Three-photon Rabi model with a Kerr term: lowest level of a sector

A doublet (σz = ±1, σ₊ = σ₋† = |↑⟩⟨↓|) couples to an untruncated oscillator a. In units of a's quantum,
H = a†a + 1.5σz + 0.5a†²a² + 0.3(a³ + a†³)(σ₊ + σ₋).
Enclose the lowest energy E among the states that H connects to |0,↑⟩ (no quanta).

Bounds are rounded outwards (lower ones down, upper ones up). Gaps, misses and percentage errors come from the printed numbers.

a³σ₋ annihilates |0,↑⟩, and a†³σ₋ and a†³σ₊ alternately generate |0,↑⟩, |3,↓⟩, |6,↑⟩, |9,↓⟩, |12,↑⟩, …. In this chain d(n) = ⟨n|H|n⟩ and β(n) = ⟨n−1|H|n⟩², counting sites from 0.
|6j,↑⟩: d(2j) = 6j + 1.5 + 0.5(6j)(6j−1) = 18j² + 3j + 1.5, β(2j) = 0.09(6j)(6j−1)(6j−2).
|6j+3,↓⟩: d(2j+1) = (6j+3) − 1.5 + 0.5(6j+3)(6j+2) = 18j² + 21j + 4.5, β(2j+1) = 0.09(6j+3)(6j+2)(6j+1).
Thus d = 1.5, 4.5, 22.5, 43.5, 79.5, 118.5, 172.5, 229.5, … and β = 0, 0.54, 10.8, 45.36, 118.8, 245.7, 440.64, 718.2, ….

For any weight q > 0, a link can lower the energy by at most qψ(n)² + (β/q)ψ(n−1)², by a completed square. So H ≥ diag R, with R(n) = d(n) − q(n) − β(n+1)/q(n+1) and q(0) = 0. The weights q(2j) = 0.5(6j)(6j−1) and q(2j+1) = 0.4(6j+3)(6j+2) give
R(2j) = 18j² + 3j + 1.5 − 0.5(6j)(6j−1) − 0.225(6j+1) = 4.65j + 1.275,
R(2j+1) = 18j² + 21j + 4.5 − 0.4(6j+3)(6j+2) − 0.18(6j+4) = 3.6j² + 7.92j + 1.38.
So R = 1.275, 1.38, 5.925, 12.9, 10.575, … and E ≥ R(0) = 1.275.

Now keep sites 0 to 3 exact. For the tail, q(2j) = 0.5(6j)(6j−1) and q(2j+1) = 0.5(6j+3)(6j+2) give
R(2j) = 18j² + 3j + 1.5 − 0.5(6j)(6j−1) − 0.18(6j+1) = 4.92j + 1.32,
R(2j+1) = 18j² + 21j + 4.5 − 0.5(6j+3)(6j+2) − 0.18(6j+4) = 4.92j + 0.78.
Beyond site 3, R(n) ≥ R(5) = 10.62 ≥ x = 1.2972, so there the pivots of H − x, eliminated inwards by p(n) = d(n) − x − β(n+1)/p(n+1), are at least q(n). From q(4) = 66, rounding down:
p(3): 42.2028 − 118.8/66 → 40.4028
p(2): 21.2028 − 45.36/40.4028 → 20.0801
p(1): 3.2028 − 10.8/20.0801 → 2.6649
p(0): 0.2028 − 0.54/2.6649 → 0.0001
All are positive, so E ≥ 1.2972. The state ψ = (500, −138, 23, −4) has Σψ² = 269589 and Σdψ² = 375000 + 85698 + 11902.5 + 696 = 473296.5, and the links subtract 2(69000√0.54 + 3174√10.8 + 92√45.36) ≥ 123509, so ⟨H⟩ ≤ (473296.5 − 123509)/269589 ≤ 1.2975.

The coupling lowers the level by S = d(0) − E ≈ 0.203. Each row is a separate certificate, whose pivots keep more digits than the worked ones.
last site kept | lower (pivots) | upper (chain cut there) | gap/S | time
1 | 1.283 | 1.330 | 0.23 | 5 ms
2 | 1.2970 | 1.2994 | 0.012 | 5 ms
3 | 1.297357 | 1.297448 | 4.5e-4 | 5 ms
4 | 1.2973697 | 1.2973723 | 1.3e-5 | 5 ms
5 | 1.297369980 | 1.297370037 | 2.8e-7 | 5 ms

The bound 1.275 misses by 11% of S, of which 75% is ⟨R⟩ − R(0) and 25% the dropped squares. Uncertified, ⟨a†a⟩ ≈ 0.223 and ⟨σz⟩ ≈ 0.859.

Second-order perturbation theory about site 0 gives 1.5 − 0.54/3 ≈ 1.320, which is too high by 11% of S. Fourth order adds (0.54/3²)(0.54/3 − 10.8/21) ≈ −0.020, and the sum, 1.300, is too high by 1.3% of S. Without the even links (rotating-wave approximation) the lowest level is in the pair |0,↑⟩, |3,↓⟩, at 3 − √(1.5² + 0.54) ≈ 1.3297, which is too high by 16% of S.

With the couplings scaled by λ, new round weights, and the miss and S taken from each row's upper bound:
λ | bound from the least R | E | its miss/S
0.25 | 1.48125 | [1.48867, 1.48868] | 66%
0.5 | 1.44375 | [1.45370, 1.45371] | 22%
1.5 | 0.825 | [0.961, 0.962] | 25%
2 | −0.600 | [0.258, 0.259] | 69%
3 | −6.00 | [−4.00, −3.99] | 37%